Ground state of 27 particles with the Riesz repulsion 1/r² on a ring torus

27 identical classical particles lie on the torus (ρ − 2)² + z² = 1 (ρ is the distance from the z axis). Each of the 351 pairs adds v = 1/r², with r the straight-line distance. Enclose the lowest energy E₀ over all configurations.

Bounds are rounded outwards (lower ones down, upper ones up) after allowing for numerical error, which can move even a round value. Gaps come from the printed bounds.

The tangent in r² at r = 4.32 gives v ≥ 0.10716 − 0.0028713r² (rounded outwards). All points lie in a ball of squared radius 9, so Σ_pairs r² ≤ 6561, and E₀ ≥ 18.7. A regular 27-gon at ρ = 3 has the distances 0.697, 1.384, 2.052, 2.693, 3.297, 3.857, 4.364, 4.813, 5.196, 5.509, 5.748, 5.909, 5.99. Unrounded, they give v = 2.06104, 0.522299, 0.237462, 0.137909, 0.0919915, 0.0672299, 0.0525028, 0.0431733, 0.0370370, 0.0329464, 0.0302675, 0.0286414, 0.0278720, so E₀ ≤ 91.1.

The best of 600 numerical descents (point group C2), with its particles grouped by place on the meridian, and with distances and energies from the unrounded positions:
particles | ρ | z | azimuths φ (°) | nearest r | Σv within
7 | 1.98 to 2.26 | 0.97 to 1 | 29 81 124 175 226 280 333 | 1.42 to 1.58 | 3.22
13 | 2.92 to 3 | −0.38 to 0.38 | 0 26 54 82 114 145 173 201 227 253 280 307 334 | 1.42 to 1.51 | 9.46
7 | 1.98 to 2.26 | −1 to −0.97 | 1 53 103 146 198 254 307 | 1.42 to 1.58 | 3.22
Pairs between rows add 13.08 (1 with 2), 5.31 (1 with 3), 13.08 (2 with 3). The total, verified and rounded up, gives E₀ ≤ 47.37.

Let K(x, x′) = Σ_m K_m(s, s′) cos m(φ − φ′), s being the place on the meridian. If each K_m is a positive semidefinite form in a few functions of s, then Σ_ij K, with i = j included, is a sum of squares. Subtracting it and sharing the one-body terms among the pairs gives E₀ ≥ 351 min [v − 2K(x, x′) + W(x) + W(x′)] with W = −K(x, x)/26. With functions adapted to the trial configuration above, a semidefinite program picks K at sampled positions, and the minimum is then bounded rigorously on small cells that cover all positions. Its dual, the relaxed optimum, is a pair distribution that no configuration need have. The table gives its (uncertified) particle count and mean z in zones cut midway between the rows above. Gaps are relative to 27a|v′(a)| = 23.7, with a = 1.51 the median nearest distance.
functions for m = 0, 1, … | relaxed optimum | lower bound | gap | seconds
4 3 2 1 | 0.14 at 0.9, 26.72 at ≈0, 0.14 at −0.88 | 34.6 | 54% | 4.8
6 4 3 2 2 1 | 5.96 at 0.94, 14.98 at ≈0, 6.06 at −0.95 | 42.89 | 19% | 6.0
8 7 5 4 4 3 2 1 1 | 7.71 at 0.91, 11.52 at ≈0, 7.77 at −0.91 | 46.61 | 3.2% | 6.1
10 9 9 7 7 5 5 4 3 3 2 1 1 | 7.14 at 0.98, 12.73 at ≈0, 7.13 at −0.98 | 47.24 | 0.55% | 11
12 11 11 11 9 8 7 6 5 5 4 3 2 2 1 1 | 6.94 at 0.99, 13.12 at ≈0, 6.94 at −0.99 | 47.26 | 0.46% | 18

Of the best kernel's gap of 0.11 (with shares from unrounded values), 29% is the trial's Σ_ij K, led by m = 5 (5%), m = 2 (5%) and m = 6 (4%). Passing from sampled positions to whole cells loses 32%, and the rest is pairs above the minimum.

In all, 47.26 ≤ E₀ ≤ 47.37, a gap of 0.46% against the tangent's 121%.